The equation of state of the Hubbard model on the cross-linked ladder

Spin-½ electrons move on an infinite one-dimensional lattice with sites A and B in each cell. Each cell's bonds, with the far end's cell offset in brackets, are of three types:
  α (legs): A–A(1), B–B(1), with t = 1
  β (rungs): A–B, with t = 2
  γ (diagonals): A–B(1), B–A(1), with t = 0.5
Each site has five bonds.

  H = −Σ_bonds t T_ij + Σ_sites U d_i,

with T_ij = Σ_σ (c†_iσ c_jσ + h.c.), n_i = n_i↑ + n_i↓ and d_i = n_i↑ n_i↓. Here U = 4. Let e(n) be the ground-state energy per site at n electrons per site. What do bounds on it prove about the chemical potential, the charge gap at n = 1/2 and phase separation?

Bounds are rounded outwards (lower ones down, upper ones up), and the lines' intercepts down; a tiny safety margin can shift even round values. Percentages come from the printed numbers.

Lower bounds come from Anderson's argument. In a symmetry-averaged state equivalent terms have equal means, so one cell of H − μ Σ n_i has the same mean as any cluster operator h with the same total coefficient for each type of term. That mean is at least the lowest level of h over all particle numbers. All sites are equivalent. The coefficients are optimized on the sites A0 B0 A1 B1, and then on A0 B0 A1 B1 A2 B2 A3 B3, there with T_ij and S_i·S_j allowed on further pairs (S_i the spin at i), in 4 s a point. Sites are named by position, so B1 is site B of cell 1. Upper bounds are from matrix-product states of bond dimension up to 56. The gap between the two is given relative to the energy that the upper bound gains over uncorrelated sites, filled at random so as to minimize just the on-site terms.

At n = 1/2, with sites numbered from 1 as listed, the coefficients on four sites, at μ = 0, round to
  h = −2(T_13 + T_24)/2 − 2(T_12 + T_34)/2 − (T_14 + T_23)/2 + 8(d_1 + d_2 + d_3 + d_4)/4.
With 0, 1, 2, … electrons the lowest levels are about 0.00, −2.50, −4.598, −3.69, −2.83, −0.77, 1.30, 4.50, 8.00. The proved minimum gives e ≥ −4.5983/2 ≥ −2.300.

The table's other lower bounds, including all those on 8 sites, come from separate certificates that are not shown. Unless stated otherwise, what follows uses the better lower bound in each row. Each certificate holds at every density, as a line of slope μ below e(n).
n | lower bound, 4 sites | lower bound, 8 sites | upper bound | uncorrelated sites | gap | the better bound's line
1/4 | −1.251 | −1.205 | −1.129 | 0 | 6.7% | −0.323 − 3.529n
1/2 | −2.300 | −1.866 | −1.759 | 0 | 6.1% | −1.505 − 0.723n
3/4 | −1.857 | −1.811 | −1.734 | 0 | 4.4% | −2.703 + 1.189n
1 | −1.415 | −1.290 | −1.278 | 0 | 0.94% | −4.289 + 2.999n
5/4 | −0.384 | −0.349 | −0.320 | 1.000 | 2.2% | −5.519 + 4.136n
3/2 | 0.651 | 0.799 | 0.832 | 2.000 | 2.8% | −7.202 + 5.334n
7/4 | 2.249 | 2.281 | 2.307 | 3.000 | 3.8% | −9.448 + 6.702n
Exactly, e(0) = 0 and e(2) = 4.

Since e is convex, its slopes on either side of n lie between those of any chords to a lower and a higher density. The best chords give:
  n = 1/4: μ ≥ (−1.205 − 0)/0.25 ≥ −4.82 and μ ≤ (−1.759 + 1.205)/0.25 ≤ −2.21
  n = 1/2: μ ≥ (−1.866 + 1.129)/0.25 ≥ −2.95 and μ ≤ (−1.734 + 1.866)/0.25 ≤ 0.53
  n = 3/4: μ ≥ (−1.811 + 1.759)/0.25 ≥ −0.21 and μ ≤ (−1.278 + 1.811)/0.25 ≤ 2.14
  n = 1: μ ≥ (−1.290 + 1.734)/0.25 ≥ 1.77 and μ ≤ (−0.320 + 1.290)/0.25 ≤ 3.88
  n = 5/4: μ ≥ (−0.349 + 1.278)/0.25 ≥ 3.71 and μ ≤ (0.832 + 0.349)/0.25 ≤ 4.73
  n = 3/2: μ ≥ (0.799 + 0.320)/0.25 ≥ 4.47 and μ ≤ (2.307 − 0.799)/0.25 ≤ 6.04
  n = 7/4: μ ≥ (2.281 − 0.832)/0.25 ≥ 5.79 and μ ≤ (4 − 2.281)/0.25 ≤ 6.88
The charge gap at n = 1/2, the jump of the slope, is at most 0.53 + 2.95 = 3.48. Chords cannot show that it is positive.

If two densities coexist, e is linear between them. That rules out these pairs, and any that enclose them:
  0 and 1/2: mixed with weights 1/2 and 1/2, they have energy at least −0.933, but e(1/4) ≤ −1.129;
  1/4 and 3/4: mixed with weights 1/2 and 1/2, they have energy at least −1.508, but e(1/2) ≤ −1.759;
  1/2 and 1: mixed with weights 1/2 and 1/2, they have energy at least −1.578, but e(3/4) ≤ −1.734;
  3/4 and 5/4: mixed with weights 1/2 and 1/2, they have energy at least −1.080, but e(1) ≤ −1.278;
  1 and 3/2: mixed with weights 1/2 and 1/2, they have energy at least −0.246, but e(5/4) ≤ −0.320;
  5/4 and 7/4: mixed with weights 1/2 and 1/2, they have energy at least 0.966, but e(3/2) ≤ 0.832;
  3/2 and 2: mixed with weights 1/2 and 1/2, they have energy at least 2.399, but e(7/4) ≤ 2.307.

At a given μ the density minimizes e − μn. A line a + sn and a trial value Φ of e − μn then require a + (s − μ)n ≤ Φ.
  At μ = −1.5 the state with n = 1/2 reaches −1.009, so n ≥ (−1.009 + 0.323)/(−3.529 + 1.5) ≥ 0.33 and n ≤ (−1.009 + 2.703)/(1.189 + 1.5) ≤ 0.63.
  At μ = 0.5 the state with n = 3/4 reaches −2.109, so n ≥ (−2.109 + 1.505)/(−0.723 − 0.5) ≥ 0.49 and n ≤ (−2.109 + 2.703)/(1.189 − 0.5) ≤ 0.87.
  At μ = 2.5 the state with n = 1 reaches −3.778, so n ≥ (−3.778 + 2.703)/(1.189 − 2.5) ≥ 0.81 and n ≤ (−3.778 + 4.289)/(2.999 − 2.5) ≤ 1.03.
  At μ = 4.5 the state with n = 5/4 reaches −5.945, so n ≥ (−5.945 + 5.519)/(4.136 − 4.5) ≥ 1.17 and n ≤ (−5.945 + 7.202)/(5.334 − 4.5) ≤ 1.51.